The best shape of cluster for the depleted Kondo model on the stacked honeycomb lattice at n = 1

Spin-½ electrons move on an infinite three-dimensional lattice with sites A, B, C and D in each cell. Each site i of kind A or D also has a localized spin ½, labelled i′. Each cell's bonds, with the far end's cell offset in brackets, are of two types:
  α: A–B, C–D, B–A(1,0,0), D–C(1,0,0), B–A(1,−1,0), D–C(1,−1,0)
  β (between layers): A–C, B–D, C–A(0,0,1), D–B(0,0,1)
Each site has five bonds.

  H = −Σ_bonds t T_ij + Σ_sites J_K S_i·S_i′,

with T_ij = Σ_σ (c†_iσ c_jσ + h.c.) and S_i the spin at i. Here t = 1; J_K = −4 on A and D; J_K = 0 on B and C. There is n = 1 electron per site, and e is the ground-state energy per site.

Which of these clusters of four sites gives the highest lower bound on e? Sites are named by position, so B100 is site B of cell (1,0,0).
  (a) A010 C010 D010 C100
  (b) A010 B010 C010 A100
  (c) A000 B000 C000 A001
  (d) A000 B000 D000 B001
  (e) A000 C000 D000 B001
  (f) B010 C010 D010 C100
  (g) A000 C000 D000 A001
  (h) B000 C000 D000 B001
  (i) A000 B000 C000 D000

Bounds are rounded outwards (lower ones down, upper ones up). Gaps come from the printed numbers.

Averaging a ground state over the lattice's symmetries keeps its energy and gives equivalent terms equal means. The equivalent sites are A ~ D and B ~ C. So if a cluster operator h has the same total coefficient, for each type of term, as one cell of H, then 4e = ⟨h⟩, which is at least the lowest level λ of h over all sectors of particle number and Sᶻ. Particle–hole symmetry makes a chemical potential unnecessary. A cluster's means refer to the lowest state of h, or to a mixture if there are several. A cell has six α bonds and four β bonds, so with the sites numbered as listed, equal weights are:
cluster | bonds | shape | weight of a bond (α, β) | of a site (A, B)
(a) | α 23 34, β 12 | path | 3, 4 | 1, 1
(b) | α 12 24, β 13 | path | 3, 4 | 1, 1
(c) | α 12, β 13 34 | path | 6, 2 | 1, 1
(d) | α 12, β 23 34 | path | 6, 2 | 1, 1
(e) | α 23, β 12 34 | path | 6, 2 | 1, 1
(f) | α 23 34, β 13 | star | 3, 4 | 2, 2/3
(g) | α 23, β 12 24 | star | 6, 2 | 2/3, 2
(h) | α 23, β 13 34 | star | 6, 2 | 2, 2/3
(i) | α 12 34, β 13 24 | 4-ring | 3, 2 | 1, 1

Upper bounds come from trial states. Uncorrelated sites, filled at random so as to minimize just the on-site terms, have energy −0.5. A Fermi sea among frozen local spins (a net spin of 0.25 per site) gives e ≤ −1.9471. Separate rods holding 3/5 of the bonds, in matrix-product states of bond dimension 50, give e ≤ −1.6044. A gap is the distance from a lower bound to −1.9471, relative to the energy −0.5 + 1.9471 = 1.4471 gained over the uncorrelated sites.

N lists the particle numbers in one optimal mixture, with uncertified probabilities.
cluster | equal weights | optimized weights | gap | N | seconds
(a) | −3.8925 | −3.6604 | 118% | 4 | 0.1
(b) | −3.8935 | −3.6193 | 116% | 4 | <0.1
(c) | −4.2126 | −3.6865 | 120% | 3 (0.275), 4 (0.445), 5 (0.275), others (0.005) | 0.1
(d) | −4.2112 | −3.7933 | 128% | 4 | 0.1
(e) | −3.7457 | −3.6865 | 120% | 4 | <0.1
(f) | −3.0105 | −3.0105 | 73% | 2 (0.066), 3 (0.267), 4 (0.333), 5 (0.267), 6 (0.067) | <0.1
(g) | −3.6592 | −3.4809 | 106% | 3 (0.23), 4 (0.54), 5 (0.23) | <0.1
(h) | −3.4029 | −3.4029 | 101% | 2 (0.066), 3 (0.267), 4 (0.333), 5 (0.267), 6 (0.067) | <0.1
(i) | −3.1189 | −3.1189 | 81% | 4 | <0.1

Cluster (f) is best either way. More bonds do not settle it: (i) has 4, against 3 in (f). Reweighting helps (c) most, by 0.5261.

The weights of (d) round to
  h = −6 T_12 − 3.8 T_23 − 0.2 T_34 − 7.71 S_1·S_1′ − 0.29 S_3·S_3′.
With 0, 1, 2, … electrons the lowest levels are about 0.00, −7.89, −14.59, −15.09, −15.173, −15.09, −14.59, −7.89, 0.00. The proved minimum gives e ≥ −15.1730/4 ≥ −3.7933.

For (f) the weights round to
  h = −6(T_23 + T_34)/2 − 4 T_13 − 8 S_3·S_3′.
The levels are about 0.00, −6.92, −12.042, −12.042, −12.042, −12.042, −12.042, −6.92, 0.00. The proved minimum gives e ≥ −12.0420/4 = −3.0105.

The gap 1.0634 of (f) splits among the terms of H by the difference of their uncertified means:
term | coefficient per site | mean in the bound | in the best trial state | part of the gap
T_ij on α bonds | −1.5 | 1.004 | 0.735 | 0.404
T_ij on β bonds | −1 | 1.339 | 0.644 | 0.695
S_i·S_i′ on A and D | −2 | 0.082 | 0.100 | −0.036

Two shapes can share H, each adding its own λ. Pairing (f) with (i) gives −2.8425, with (h) −2.9825 and with (g) −2.9960, and pairing it with (a), (b), (c), (d) or (e) gains nothing at this precision.

Result: −2.8425 ≤ e ≤ −1.9471, a gap of 62%. The lower bound comes from pairing (f) with (i), by a separate certificate that is not shown.

With J_K tripled, the optimized bounds become (a) −4.1613, (b) −4.0526, (c) −4.1113, (d) −4.3355, (e) −4.1113, (f) −3.4823, (g) −4.0431, (h) −3.8461 and (i) −3.6368, so the lead is unchanged.